The occupation of 5e in bismuthine from density matrices under an energy cap

Bismuthine, BiH₃, has three equal bonds from Bi, spaced evenly about the z axis at the polar angle ∠HBiz, one of them in the yz plane. It has Bi–H = 1.81 Å and ∠HBiz = 55°. Ĥ is the Coulomb Hamiltonian of 8 electrons (18 more are frozen) in 8 orbitals: 4a₁² 4e⁴ 5a₁² of Hartree–Fock (RHF) in def2-TZVP (whose core potential replaces a further 60 electrons, not counted in the labels), and the span of their 4 most occupied MP2 natural virtuals. Its rounded integrals define a finite-basis problem, not the continuum one. Energies are in mEh, with totals counted from E(RHF) = −215.263 Eh. The Fock levels are 4a₁ −776, 4e −435, 5a₁ −367, 5e 230, 6a₁ 355 and 7a₁ 456. Percentages are uncertified weights of vectors in excitations i → a of the RHF determinant (only the largest are listed).

ψ is the lowest of 924 ¹A′ states (in Cs), and A is the occupation of 5e, the number of electrons in that shell. Operators are projected on these states. Enclose ⟨A⟩ in ψ by semidefinite programs over the 616 elements of the one- and two-electron density matrices, given the electron number N, the spin S and an upper bound U on the energy. Bounds are rounded outwards. Widths are taken from the printed bounds; other table entries, intermediate steps and diagnostics use unrounded values.

The one-electron matrix of A has the rounded eigenvalues 0 (×6), 1 (×2). Filling the unrounded ones from either end with 4 pairs gives A₋ = 0 ≤ A ≤ A₊ = 4. Every state has ⟨O†O⟩ ≥ 0 for O ~ aa (D), a†a† (Q) and a†a (G), and ⟨O†O + OO†⟩ ≥ 0 for aaa (T1). For O ~ a†a that keep its spin and spatial symmetry, the eigenstate ψ also obeys 16 Brillouin equations ⟨[Ĥ, O]⟩ = 0 (B) and, being the lowest, stability, ⟨[O†, [Ĥ, O]]⟩ ≥ 0 (St). So ⟨A⟩ lies between the extremes of A over all density matrices that pass these tests and have ⟨Ĥ⟩ ≤ U; no gap is needed. With U = −61.22, from full CI, verified dual solutions give these intervals, whose widths are in units of 0.0883, the distance from RHF's 0 to the uncertified true 0.0883:
conditions | largest block | seconds | energy ≥ | ⟨A⟩ | width
D and occupations ≤ 2 | 24 | 0.36 | −1636 | [A₋, 3.95] | 45
DQ | 24 | 0.57 | −179 | [0.00, 1.13] | 13
DQG | 40 | 0.94 | −73 | [0.02, 0.23] | 2.4
DQG + B | 40 | 0.96 | −73 | [0.02, 0.23] | 2.4
DQG + T1 | 94 | 2.9 | −64.7 | [0.05, 0.16] | 1.2
DQG + T1 + B | 94 | 3.0 | −64.7 | [0.05, 0.16] | 1.2

B removes under 3% of the DQG width. It cannot raise the energy bound, since the relaxed set is closed under orbital rotations. T1 takes the distance from that bound to U from 11.78 to 3.48, for which a square-root law predicts a width of 0.21×√(3.48/11.78) ≈ 0.11; it is 0.11. Keeping occupations between 0 and 2, DQG + B gives [0.02, 0.26] without D, [0.02, 0.30] without Q and [0.00, 1.13] without G.

On states of this N and S, with the squares O†O sorted by O's spin, the DQG certificates read, with rounded multipliers, A − 0.02 ⪰ 0.00209(U − Ĥ) + squares, whose mean in ψ includes 34% from singlet G, 24% from triplet G and 16% from singlet Q; and 0.23 − A ⪰ 0.00663(U − Ĥ) + squares, whose mean in ψ includes 39% from singlet G, 24% from singlet Q and 19% from triplet G. DQG's extreme one-electron density matrices (uncertified) differ most in:
element | of A | at the minimum | in ψ | at the maximum
5e (one orbital) | 1 | 0.014 | 0.044 | 0.110
5a₁ | 0 | 1.980 | 1.958 | 1.906
4e (one orbital) | 0 | 1.983 | 1.959 | 1.915
4e–5e | 0 | 0.004 | 0.023 | 0.040
The minimum has |⟨[Ĥ, O]⟩| = 3.8 for the rotation of 4e into 5e, and a violated doublet T1 condition, led by a(4e) a(4e) a(5e). The maximum has |⟨[Ĥ, O]⟩| = 12 for the rotation of 4e into 5e, and a violated doublet T1 condition, led by a(4e) a(4e) a(5e).

Looser caps give these intervals, beside the extremes over genuine states under the same cap:
cap U | all ¹A′ states (uncertified) | DQG | DQG + B | DQG + B + St
none | – | [A₋, A₊] | [A₋, A₊] | [A₋, 3.26]
0 (RHF) | [0.00, 0.44] | [A₋, 0.52] | [A₋, 0.51] | [A₋, 0.51]
−58.4 (CISD) | [0.049, 0.140] | [0.02, 0.24] | [0.02, 0.24] | [0.02, 0.24]
−61.22 (full CI) | [0.0862, 0.0904] | [0.02, 0.23] | [0.02, 0.23] | [0.02, 0.23]

With no cap, B and St leave 82% of DQG's interval, and B alone 100%.